A lower bound on the ¹D energy of S¹²⁺, starting from three moments of the distance between electrons

In S¹²⁺, N = 4 electrons move around a fixed nucleus of charge Z = 16. In atomic units their nonrelativistic Hamiltonian is H = Σ h_i + Σ 1/r_ij, with h = −½∇² − Z/r and the second sum over the 6 pairs. We bound E, the lowest energy with total spin S = 0, orbital angular momentum L = 2 and even parity, in the continuum and not just in a basis set. H conserves those and the z components of S and L, so we fix them all. States and levels of H always mean those of this sector. Working is shown rounded, but the final bounds have been verified in interval arithmetic from the exact integrals. Bounds on E are rounded outwards, and the windows between them come from the printed numbers. Some other working uses unrounded values, so its last digits may not match, and a number printed as zero may only be small.

Shells and pairs
The levels of h are −Z²/2n², which is −128 for the K shell (1s) and −32 for the L shell (2s and 2p). Call everything orthogonal to them external, or X. There h ≥ −Z²/18 = −14.22. The lowest occupation of the shells is K²L², with a one-electron energy of −(5/4)Z² = −320. Its only ¹D term comes from the configuration 1s² 2p².

The mean of any function of r₁₂ in a pair state is a combination of the direct and exchange radial integrals F^k and G^k of its k-th Legendre component. For Z = 1 these are:
integral | r₁₂ | 1/r₁₂ | 1/r₁₂²
F⁰(1s,1s) | 35/16 | 5/8 | 2/3
F⁰(1s,2s) | 1007/162 | 17/81 | 0.09007
G⁰(1s,2s) | −896/19683 | 16/729 | 512/10935
F⁰(1s,2p) | 2549/486 | 59/243 | 0.08833
G¹(1s,2p) | −896/2187 | 112/2187 | 256/3645
F⁰(2p,2p) | 1815/256 | 93/512 | 11/210
F²(2p,2p) | −165/256 | 45/512 | 2/21

They scale as 1/Z, Z and Z². Here are the pair states at Z = 16, with the mean number of pairs that the ¹D term has in each.
pair | number | integrals | ⟨r₁₂⟩ | ⟨1/r₁₂⟩ | ⟨1/r₁₂²⟩
1s² ¹S | 1 | F⁰ | 0.1367 | 10.00 | 170.7
1s2s ¹S | 0 | F⁰ + G⁰ | 0.3857 | 3.709 | 35.04
1s2s ³S | 0 | F⁰ − G⁰ | 0.3913 | 3.007 | 11.07
1s2p ¹P° | 1 | F⁰ + (1/3)G¹ | 0.3193 | 4.158 | 28.61
1s2p ³P° | 3 | F⁰ − (1/3)G¹ | 0.3363 | 3.612 | 16.62
2p² ¹D | 1 | F⁰ + (1/25)F² | 0.4415 | 2.962 | 14.38

The upper bound
Summed over the pairs, the repulsion is 10.00 + 4.158 + 3·3.612 + 2.962 = 27.96, so the hydrogenic state has the energy −292.04. With Z − q in place of Z in its orbitals, it has −(5/4)(Z² − q²) + 1.747(Z − q). That is least at q = 0.699, and gives E ≤ −292.65. Hydrogenic orbitals with the separate charges 15.6 for 1s and 13.9 for 2p give E ≤ −293.20.

A first lower bound
Bazley's inequality says that 1/r₁₂ ≥ Π(Π r₁₂ Π)⁻¹Π for any projector Π on pair states. For each pair we may choose Π according to where the other electrons are, since that commutes with everything that acts on the pair. Take Π to project on the KK, KL or LL pair states, whichever makes the number of K electrons 2. The resulting Hamiltonian conserves the occupation of the shells. With two K electrons, each pair within the K and L shells keeps a repulsion of 1/⟨r₁₂⟩. All other pairs keep nothing.

In K²L² the repulsion kept is 7.314 + 3.132 + 3·2.973 + 2.265 = 21.63, which gives an energy of −298.37. In K²LX, the K and L electrons must have spin 1/2. Of such terms, 1s² 2s ²S keeps the least repulsion, 7.314 + (1/2)·2.593 + (3/2)·2.555 = 12.44. In the same way, each other occupation that occurs in the sector has a floor under its energy.
occupation | one-electron energy ≥ | lowest term | repulsion kept | floor
K²LX | −302.22 | 1s² 2s ²S | 12.44 | −289.78
K²X² | −284.44 | 1s² ¹S | 7.31 | −277.13
KL³ | −224.00 | – | 0 | −224.00
KL²X | −206.22 | – | 0 | −206.22
KLX² | −188.44 | – | 0 | −188.44
L⁴ | −128.00 | – | 0 | −128.00
L³X | −110.22 | – | 0 | −110.22
L²X² | −92.44 | – | 0 | −92.44
Of the remaining occupations that symmetry doesn't rule out, KX³ has the lowest floor, −170.67.
Every floor is higher, so E ≥ −298.37.

Spending the spare energy
The other occupations have energy to spare, and we can trade it for more repulsion in the lowest one. Write V = 1/r₁₂, W = Π(Π r₁₂ Π)⁻¹Π and Q = 1 − Π. Bazley's inequality loses Δ = ΠVΠ − W. For any operator Y, expanding (1 − r₁₂Y)†V(1 − r₁₂Y) ≥ 0 gives V ≥ Y + Y† − Y†r₁₂Y. With Y = (1 − τ)W + τVΠ, that is V ≥ ΠVΠ − (1 − τ)²Δ + τ(QVΠ + ΠVQ). The last term takes the pair out of Π, and we remove it by completing a square with any κ > 0:
V ≥ ΠVΠ − (1 − τ)²Δ − τ²σ²/κ − κQ, where σ² = ΠV²Π − (ΠVΠ)².
The best τ is Δκ/(Δκ + σ²), which recovers τΔ. In return, a pair that is outside Π now attracts with strength κ. We use this only where the other electrons' shells are those of K²L² less a pair in Π, with its own κ and τ for KK, KL and LL pairs, and keep Bazley's inequality elsewhere.

For example, 1s2p ³P° has Δ = 3.612 − 1/0.3363 = 0.638 and σ² = 16.62 − 3.612² = 3.58. For small κ a class of pairs recovers about κΔ²/σ². Q can be divided as well. Let a pair with both electrons external pay κ′ in place of κ. If σ′² is the share of σ² that comes from such states, then σ²/κ becomes (σ² − σ′²)/κ + σ′²/κ′. Finding σ′² takes further exact integrals, beyond the three moments. Summed over the pairs:
pairs | Δ | σ² | σ′² | Δ²/σ²
KK | 2.69 | 70.7 | 49.0 | 0.10
KL | 2.94 | 22.0 | 8.20 | 0.39
LL | 0.698 | 5.61 | 3.29 | 0.087

Each other occupation pays for every pair whose removal leaves the same shells as removing a pair from K²L². Its spare energy, the height of its floor above −298.37, has to cover both that payment and the gain in the bound.
occupation | spare energy | payment
K²LX | 8.59 | 2κ_KL + κ_LL
K²X² | 21.24 | κ′_LL
KL³ | 74.37 | 3κ_KK + 3κ_KL
KL²X | 92.15 | κ_KK + 2κ_KL
KLX² | 109.9 | κ′_KL
L⁴ | 170.4 | 6κ_KK
L³X | 188.1 | 3κ_KK
L²X² | 205.9 | κ′_KK

The occupation with the least to spare for each payment is K²LX. A unit of its spare energy buys at first 0.39/2 = 0.20 from KL pairs or 0.087 from LL pairs, if κ′ = κ. It pays nothing for KK pairs, so only the other occupations limit κ_KK. We optimize the prices in several forms, to two digits, and note which occupation has the least left over.
form | κ_KK | κ_KL | κ_LL | κ′_KK | κ′_KL | κ′_LL | least left over | gain
all equal | 2.4 | 2.4 | 2.4 | 2.4 | 2.4 | 2.4 | K²LX | 1.10
only KK pairs | 24 | 0 | 0 | 24 | 0 | 0 | KL³ | 1.28
only KK and KL pairs | 20 | 3.2 | 0 | 20 | 3.2 | 0 | K²LX | 2.04
only KK and LL pairs | 24 | 0 | 6.9 | 24 | 0 | 6.9 | K²LX | 1.60
κ′ = κ in each class | 21 | 3.1 | 0.24 | 21 | 3.1 | 0.24 | KL³ | 2.07
all free | 21 | 2.4 | 0.81 | 200 | 100 | 18 | K²LX | 2.94

The proof
KK pairs: σ²/κ is 21.6/21 + 49.0/200 = 1.27, so take τ = 0.68 ≈ 2.69/(2.69 + 1.27). The loss is 0.32²·2.69 + 0.68²·1.27 = 0.864.
KL pairs: σ²/κ is 13.8/2.4 + 8.20/100 = 5.85, so take τ = 0.33 ≈ 2.94/(2.94 + 5.85). The loss is 0.67²·2.94 + 0.33²·5.85 = 1.96.
LL pairs: σ²/κ is 2.32/0.81 + 3.29/18 = 3.05, so take τ = 0.19 ≈ 0.698/(0.698 + 3.05). The loss is 0.81²·0.698 + 0.19²·3.05 = 0.568.
So K²L² keeps a repulsion of 27.96 − 3.39 = 24.57, for an energy of −295.43. After paying, the lowest other floors are −289.78 − 2·2.4 − 0.81 = −295.39 for K²LX, −277.13 − 18 = −295.13 for K²X² and −224.00 − 3·21 − 3·2.4 = −294.20 for KL³.

Result
−295.44 ≤ E ≤ −293.20. The window of 2.24 is 8.0% of the hydrogenic state's repulsion, where Bazley's inequality alone left 5.17. For comparison, we try the hydrogenic states of four other terms, each at its best q. Only 1s² 2s² with 1s² 2p² ¹S comes out below our window. It has a repulsion of 1.559Z, so with q = 0.624 its energy is at most −295.53. That proves that the lowest ¹D state lies at least 0.09 above the lowest ¹S state.